Is there a gap in a qubit chain with the moves 0001 ↔ 0100, 0010 ↔ 1000 and 0111 ↔ 1011 ↔ 1110?

Each site of an infinite chain has the states |0⟩, |1⟩, and H = Σhᵢ, where hᵢ acts on 4 consecutive sites as P₁ + P₂ + P₃ + P₄, with orthogonal projectors on
P₁: 2|0001⟩ − |0100⟩
P₂: 3|0010⟩ − 2|1000⟩
P₃: |0111⟩ − |1011⟩ − |1110⟩
P₄: |0011⟩
Bound Δ, the infimum of the positive spectrum over all finite defects and domain walls between zero-energy states.

All bounds are rounded outwards (lower ones down, upper ones up).

The moves conserve the count N(1). Up to period 3, the repeating patterns on which no term acts are 0, 1 and 01.

Upper bounds. H maps a finite defect in such patterns only to other shapes and positions of it, and any positive level among these is at least Δ (z is the Bloch phase per step, tried at ±1). A search of hundreds of defects for low levels gave these examples:
- …111 0 111… only hops, in steps of 1. On it 3H = 3 − z − z⁻¹ + z² + z⁻² − z³ − z⁻³. At z = 1 this is 1/3.
- …000 1 000… only hops, in steps of 2. On it 65H = 130 − 56z − 56z⁻¹. At z = 1 this is 18/65.
- …1010 000… reaches more than 1000 shapes. Keeping 3, 10, 40, 200, 1000 of them, always adding the narrowest neighbour (widths up to 5, 9, 13, 17, 21), and minimizing ⟨H²⟩/⟨H⟩, which ignores zero modes, gives Δ ≤ 0.860, 0.430, 0.162, 0.0438, 0.0202.

On 5 sites, h₁+h₂ splits the strings on which it acts into connected classes. Those with the lowest nonzero levels are:
00001 00100 10000: [[52,−26,0], [−26,58,−30], [0,−30,20]]/65, characteristic polynomial x(65x² − 130x + 56), eigenvalues 0, (65 − 3√65)/65, (65 + 3√65)/65
00010 01000: [[97,−56], [−56,33]]/65, characteristic polynomial 65x² − 130x + 1, eigenvalues (65 − 8√65)/65, (65 + 8√65)/65
00011 01001: [[9,−2], [−2,1]]/5, characteristic polynomial 5x² − 10x + 1, eigenvalues (5 − 2√5)/5, (5 + 2√5)/5
00101 10001 10100: [[45,−30,0], [−30,72,−26], [0,−26,13]]/65, characteristic polynomial x(65x² − 130x + 49), eigenvalues 0, (65 − 4√65)/65, (65 + 4√65)/65
00111 01011 01110 10110 11100: [[4,−1,−1,0,0], [−1,1,1,0,0], [−1,1,2,−1,−1], [0,0,−1,1,1], [0,0,−1,1,1]]/3, eigenvalues 0 (×2), 1/3, 1, 5/3

On 7 sites, h₁+h₂+h₃+h₄ has these lowest classes:
0000001 0000100 0010000 1000000: [[52,−26,0,0], [−26,110,−56,0], [0,−56,78,−30], [0,0,−30,20]]/65, characteristic polynomial 4225x⁴ − 16900x³ + 18444x² − 5776x + 16, eigenvalues 0.00279, 0.553, 1.00, 2.44
0000101 0010001 0010100 1000001 1000100 1010000: [[97,−56,0,0,0,0], [−56,130,−26,−30,0,0], [0,−26,58,0,−30,0], [0,−30,0,72,−26,0], [0,0,−30,−26,130,−56], [0,0,0,0,−56,33]]/65, eigenvalues 0.00660, 0.500, 0.965, 1.17, …
the 20 strings connected to 0000111: eigenvalues 0.00112, 0.0191, 0.108, 0.283, …
0001101 0100101 0110001 0110100: [[117,−26,0,0], [−26,58,−30,0], [0,−30,72,−26], [0,0,−26,13]]/65, characteristic polynomial (65x² − 130x + 1)(5x² − 10x + 4), eigenvalues (65 − 8√65)/65, (5 − √5)/5, (5 + √5)/5, (65 + 8√65)/65
0010101 1000101 1010001 1010100: [[45,−30,0,0], [−30,117,−56,0], [0,−56,85,−26], [0,0,−26,13]]/65, characteristic polynomial 4225x⁴ − 16900x³ + 17534x² − 4852x + 9, eigenvalues 0.00187, 0.446, 1.00, 2.55
1001010 1100010 1101000: [[45,−30,0], [−30,117,−56], [0,−56,33]]/65, characteristic polynomial 845x³ − 2535x² + 1315x − 9, eigenvalues 0.00694, 0.657, 2.34

Lower bounds. Let εₘ be the least nonzero level of m consecutive terms with open ends. Terms more than 3 apart commute, so their products are ≥ 0, and ‖h‖ ≤ 1. Squaring the block and adding its translates, as Knabe did, then gives Δ ≥ (mεₘ − 3²)/(m − 3), which no length below makes positive. A semidefinite program also looks for a γ for which H² − γH splits into positive m-term pieces and positive distant products, so Δ ≥ γ.
m | largest matrix | εₘ ≥ | in the class of | unknowns in the program | γ | seconds
4 | 29 | 0.00111 | 0000111 | 139 | fails (≈ −0.71) | 0.1
5 | 57 | 0.000394 | 00001111 | 773 | fails (≈ −0.51) | 0.5
6 | 118 | 0.000234 | 000011111 | – | not run | 0.04
7 | 238 | 0.00231 | 0000111111 | – | not run | 0.1

So Δ ≤ 0.0202, and none of these lower bounds is positive.